28 spin-polarized electrons on Haldane's sphere at 2l = 35 with V₁ repulsion

N = 28 spin-polarized electrons share the 36 orbitals of one Landau level on a sphere, a finite shell with l = 35/2. That is the value 2l = (5/4) N of the conjugate Laughlin ν = 4/5 state. With n_m the number of pairs of angular momentum 2l − m (m odd), and Haldane's pseudopotentials V_m as coefficients,
H = n₁.
Bound the ground-state energy E.

Bounds are rounded outwards (lower ones down, upper ones up), and the certificate's constant down. Gaps come from the printed numbers.

The 18 numbers n_m ≥ 0 sum to 378. Spread evenly over the pair states they give 41.400, the mean energy of all 3.0×10⁷ states. The occupations 011111111000111111111111000111111110 of the L_z orbitals give E ≤ 38.813. An unrestricted determinant (0.7 s) gives E ≤ 38.426. Gaps to the best upper bound are given as shares of the 2.974 gained below that mean.

Minimizing ⟨H⟩ over mean n_m, under conditions that every state obeys, bounds E from below. The rank-k density multipole has the square G_k = 28 + 2 Σ R_k(m) n_m ≥ 0, where the 6j symbol in R_k(m) = 36(−1)^m{35/2 35/2 35−m; 35/2 35/2 k} makes it a polynomial in x = (35 − m)(36 − m)/647.5 − 1: R₁ = x, R₂ = (3885 x² + 6 x − 1295)/2584. The eight holes form h_m = n_m − (5/9) w_m ≥ 0 pairs in a channel of w_m states, so n₁ ≥ 115/3, n₃ ≥ 325/9, n₅ ≥ 305/9 and so on.
The G_k with k ≤ 4 leave the bound at the trivial 0.
With G₁, …, G₅ alone, the minimum 18.364 has n₁ ≈ 18.364, n₃ ≈ 99.92, n₁₁ ≈ 149.32, n₁₃ ≈ 10.10, n₂₃ ≈ 56.24 and n₂₅ ≈ 44.05, where R₅ ≈ −0.309, −0.259, −0.124, −0.321, 0.422, 0.352 and G₁ = G₂ = G₃ = G₄ = G₅ = 0. Dually, with rounded multipliers, every V_m ≥ 0.1479 + 0.4804 R₁ + 0.7080 R₂ + 0.7512 R₃ + 0.5148 R₄ + 0.2302 R₅, and Σ R_k n_m ≥ −14, so E ≥ 378·0.1479 − 14·2.6846 ≥ 18.321.
With G₁, …, G₆ alone, the minimum 25.428 has n₁ ≈ 25.4287, n₃ ≈ 81.04, n₉ ≈ 97.20, n₁₁ ≈ 41.36, n₁₉ ≈ 51.92, n₂₁ ≈ 60.39 and n₃₅ ≈ 20.66, where R₆ ≈ −0.433, 0.046, −0.259, −0.291, 0.229, −0.034, 1.000 and G₁ = G₂ = G₃ = G₄ = G₅ = G₆ = 0. Dually, again with rounded multipliers, every V_m ≥ 0.1813 + 0.5247 R₁ + 0.7376 R₂ + 0.7678 R₃ + 0.5978 R₄ + 0.3399 R₅ + 0.1157 R₆, so E ≥ 378·0.1813 − 14·3.0835 ≥ 25.362.
With G₁, …, G₈ alone, the minimum 27.415 has n₁ ≈ 27.415, n₃ ≈ 74.05, n₇ ≈ 18.74, n₉ ≈ 101.19, n₁₇ ≈ 95.30, n₁₉ ≈ 8.82, n₂₇ ≈ 47.56 and n₂₉ ≈ 4.94, where R₇ ≈ −0.459, 0.283, −0.268, −0.204, −0.147, −0.324, 0.406, 0.168 and G₁ = G₂ = G₃ = G₄ = G₅ = G₆ = G₇ = 0.
With G₁, …, G₁₀ alone, the minimum 27.484 has n₁ ≈ 27.4848, n₃ ≈ 73.74, n₇ ≈ 20.64, n₉ ≈ 98.35, n₁₅ ≈ 4.20, n₁₇ ≈ 96.64, n₂₅ ≈ 17.24, n₂₇ ≈ 36.07 and n₃₅ ≈ 3.63, where R₁₀ ≈ −0.238, −0.006, 0.267, −0.089, 0.240, −0.071, 0.241, −0.157, 1.000 and G₁ = G₂ = G₃ = G₄ = G₅ = G₆ = G₇ = G₁₀ = 0.
Each row gives the bound, and the multipole that its minimum violates most, both from unrounded n_m.
conditions | E ≥ | gap | worst multipole | time
G_k, k ≤ 4 | 0.000 | 1292% | G₅ = −238 | 3 ms
G_k, k ≤ 5 | 18.364 | 675% | G₆ = −138 | 5 ms
G_k, k ≤ 6 | 25.428 | 437% | G₁₅ = −93 | 6 ms
G_k, k ≤ 8 | 27.415 | 370% | G₁₁ = −91 | 8 ms
G_k, k ≤ 10 | 27.484 | 368% | G₁₁ = −115 | 10 ms
G_k, k ≤ 12 | 28.131 | 346% | G₁₃ = −111 | 10 ms
G_k, k ≤ 16 | 30.028 | 282% | G₁₇ = −47 | 20 ms
G_k, k ≤ 20 | 30.967 | 251% | G₂₁ = −27 | 80 ms
G_k, k ≤ 28 | 31.039 | 248% | all ≥ 0 | 80 ms
all G_k, holes | 38.333 | 3.1% | all ≥ 0 | 0.2 s

A rounded certificate for the full linear program subtracts
h₁
from H, leaving the constant 38.333333 and pair energies ≥ 0.000000. So E ≥ 0 + 38.333333 ≥ 38.333. The best trial state's excess of 0.093 over that sits, by unrounded values, in h₁ (100%).

For cubic O, O†O + OO† has no three-body part, so it constrains the n_m too. Its positivity for O = a†a†a† (T1: 48 blocks up to 6×6, 70 ms) leaves the bound as it is. Adding O = a†a†a (T2: 52 blocks up to 18×18, 0.3 s) leaves the bound as it is. In all, 38.333 ≤ E ≤ 38.426.

The mean n_m for m ≤ 19 at each optimum, and the structure factor from all the unrounded n_m (uncertified):
m | x | spread evenly | linear program | best trial
1 | 0.84 | 41.40 | 38.33 | 38.43
3 | 0.63 | 39.00 | 36.11 | 37.38
5 | 0.44 | 36.60 | 38.20 | 37.81
7 | 0.25 | 34.20 | 35.99 | 36.51
9 | 0.08 | 31.80 | 37.05 | 33.03
11 | −0.07 | 29.40 | 27.22 | 29.36
13 | −0.22 | 27.00 | 25.00 | 26.31
15 | −0.35 | 24.60 | 22.78 | 23.80
17 | −0.47 | 22.20 | 27.84 | 21.69
19 | −0.58 | 19.80 | 18.33 | 19.83
G_k/28 for k = 1, …, 12, linear program: 0, 0, 0, 0.47, 0.39, 0.45, 0.10, 0.08, 0.61, 0.12, 0.22, 0.34.
Best trial: 0.02, 0.05, 0.09, 0.26, 0.54, 0.24, 0.26, 0.26, 0.27, 0.31, 0.28, 0.29.

Adding ⟨H⟩ ≤ 38.427 (just above the upper bound) and extremizing each quantity proves that every ground state has 36.11 ≤ ⟨n₃⟩ ≤ 46.57, 0.28 ≤ ⟨G₅⟩ ≤ 22.62 and G₁ ≤ 18.0. As L(L + 1) = 323.75 G₁, its angular momentum is L ≤ 75, out of a possible 112.